Closed-walk bounds for the Kitaev model on a modulated hyperoctagon lattice, K = (1, 2, 3)

Spins 1/2, with their three Pauli matrices Γ, sit on an infinite hyperoctagon lattice with a periodic pattern of couplings. Its 3D cell has eight sites (A1 to A6, B1, B2), and A6(0,1,0) is A6 shifted by (0,1,0) cells. Each cell's twelve bonds form three symmetry classes:
class 1, K₁ = 1: A1–A2, A3–A5, A4–A6 (making dimers)
class 2, K₂ = 2: A1–A3, A2–A6(0,1,0), A4–A5(1,0,1) (making dimers)
class 3, K₃ = 3: A1–B2(0,1,0), A2–B1, A3–B1(−1,0,0), A4–B1, A5–B2, A6–B2(0,0,1) (making three-arm stars)
A site uses a different Γ for each of its bonds in H = Σ K ΓᵢΓⱼ. Bound the ground-state energy per site, e, without assuming a flux sector.

Bounds are rounded outwards (lower ones down, upper ones up). Gaps come from the printed bounds.

Kitaev's mapping turns H into free Majorana fermions with conserved bond signs uᵢⱼ = −uⱼᵢ = ±1. For the best signs, e = −⟨|ε|⟩/2, averaged over the eigenvalues ε of Mᵢⱼ = iKuᵢⱼ. Row sums show |ε| ≤ 9. The moments μₙ = ⟨εⁿ⟩ count closed walks, and odd loops cancel against their reverses. Let w₁, w₂, w₃, w₄, w₅, w₆ be the mean product of iu around these loops, from −1 (π flux) to 1:
w₁: A1–A2–B1–A4–A6–B2(0,0,1)–A5(0,0,1)–A4(−1,0,0)–B1(−1,0,0)–A3, six decagons a cell
w₂: A1–A2–A6(0,1,0)–B2(0,1,1)–A1(0,0,1)–A3(0,0,1)–A5(0,0,1)–A4(−1,0,0)–B1(−1,0,0)–A3, three decagons a cell
w₃: A1–A2–B1–A3(1,0,0)–A5(1,0,0)–A4(0,0,−1)–A6(0,0,−1)–B2–A5–A3, three decagons a cell
w₄: A1–A3–B1(−1,0,0)–A4(−1,0,0)–A5(0,0,1)–A3(0,0,1)–A1(0,0,1)–B2(0,1,1)–A5(0,1,1)–A4(−1,1,0)–B1(−1,1,0)–A3(0,1,0)–A5(0,1,0)–B2(0,1,0), three 14-site loops a cell
w₅: A3–A5–B2–A6(0,0,−1)–A4(0,0,−1)–A5(1,0,0)–A3(1,0,0)–B1–A4–A6–B2(0,0,1)–A5(0,0,1)–A4(−1,0,0)–B1(−1,0,0), three 14-site loops a cell
w₆: A1–A2–B1–A4–A5(1,0,1)–A3(1,0,1)–B1(0,0,1)–A2(0,0,1)–A1(0,0,1)–A3(0,0,1)–A5(0,0,1)–A4(−1,0,0)–B1(−1,0,0)–A3, six 14-site loops a cell
With ΣK² = 14 at A1 and 27 at B1,
  μ₂ = 69/4
  μ₄ = 2097/4
  μ₆ = 35481/2
  μ₈ = 2508609/4
  μ₁₀ = 91283949/4 + 43740w₁ + 9720w₂ + 2430w₃
  μ₁₂ = 1698133095/2 + 6036120w₁ + 1306368w₂ + 344088w₃
  μ₁₄ = 128616760341/4 + 525894768w₁ + 114035040w₂ + 31274586w₃ + 1102248w₄ + 275562w₅ + 244944w₆

Cauchy–Schwarz gives e ≥ −√μ₂/2 ≥ −2.0767. An even polynomial that touches t = |ε| from above at 2 and 6 uses more:
  10944 + 3760t² − 92t⁴ + t⁶ − 12288t = (t − 2)²(t − 6)²(76 + 16t + t²) ≥ 0.
Averaging gives 12288⟨|ε|⟩ ≤ 90627/2 for any flux. So e ≥ −30209/16384 > −1.8439.

For a trial sector, take u = 1 along each bond as listed, but −1 on A2–A6(0,1,0), repeated in every cell. Then w₁ = 1, w₂ = 1, w₃ = 1, w₄ = 1, w₅ = 1 and w₆ = 1, and this sector has μ₄ = 2097/4 and μ₆ = 35481/2. Hölder's inequality gives e ≤ −√(μ₂³/μ₄)/2 ≤ −1.5645, and polynomials under |ε| of degree 8, 12, 16, 20 and 32 give −1.6813, −1.7521, −1.7699, −1.7767 and −1.7891. An uncertified band sum is −1.7961.

Any even polynomial above |ε| on [0, 9] bounds e from below once every loop is given its worst flux. A linear program picks one of each degree, and Sturm's theorem checks it. The last two columns describe the uncertified optimum, and like the gap they use the loop relations.
degree | loop types | e ≥ | with loop relations | relative gap to −1.7891 | touches at t | w₁, w₂, w₃, w₄
2 | 0 | −2.0767 | −2.0767 | 16% | 4.2 | –
4 | 0 | −1.9903 | −1.9903 | 11% | 3.7, 9.0 | –
6 | 0 | −1.8428 | −1.8428 | 3.0% | 2.0, 5.9 | –
8 | 0 | −1.8330 | −1.8330 | 2.5% | 1.9, 5.8, 9.0 | –
10 | 3 | −1.8159 | −1.8159 | 1.5% | 1.6, 5.0, 6.3 | 1, 1, 1
12 | 3 | −1.8143 | −1.8143 | 1.4% | 1.6, 4.9, 6.2, 9.0 | 1, 1, 1
14 | 6 | −1.8088 | −1.8088 | 1.1% | 1.4, 3.6, 5.5, 6.5 | 1, 1, 1, 1
16 | 21 | −1.8080 | −1.8076 | 1.0% | 1.4, 3.3, 5.5, 6.4, 9.0 | 1, 1, 1, 1
18 | 58 | −1.8048 | −1.8025 | 0.75% | 1.1, 2.4, 5.0, 5.9, 6.6 | 1, 1, 1, 1
20 | 118 | −1.8046 | −1.8018 | 0.71% | 1.1, 2.3, 5.0, 5.9, 6.6, 9.0 | 1, 1, 1, 1
The 3650 loop relations at degree 20 are among the linear inequalities that follow when two loops' signs fix that of a third.

The best lower bound is the table's entry for degree 20 with loop relations, from a separate polynomial that isn't printed. So −1.8018 ≤ e ≤ −1.7891. The 0.0127 between the bounds is too wide for this energy argument to fix the sign of w₁, w₂ or w₃. Only w₁, w₂ and w₃ were tested in this way.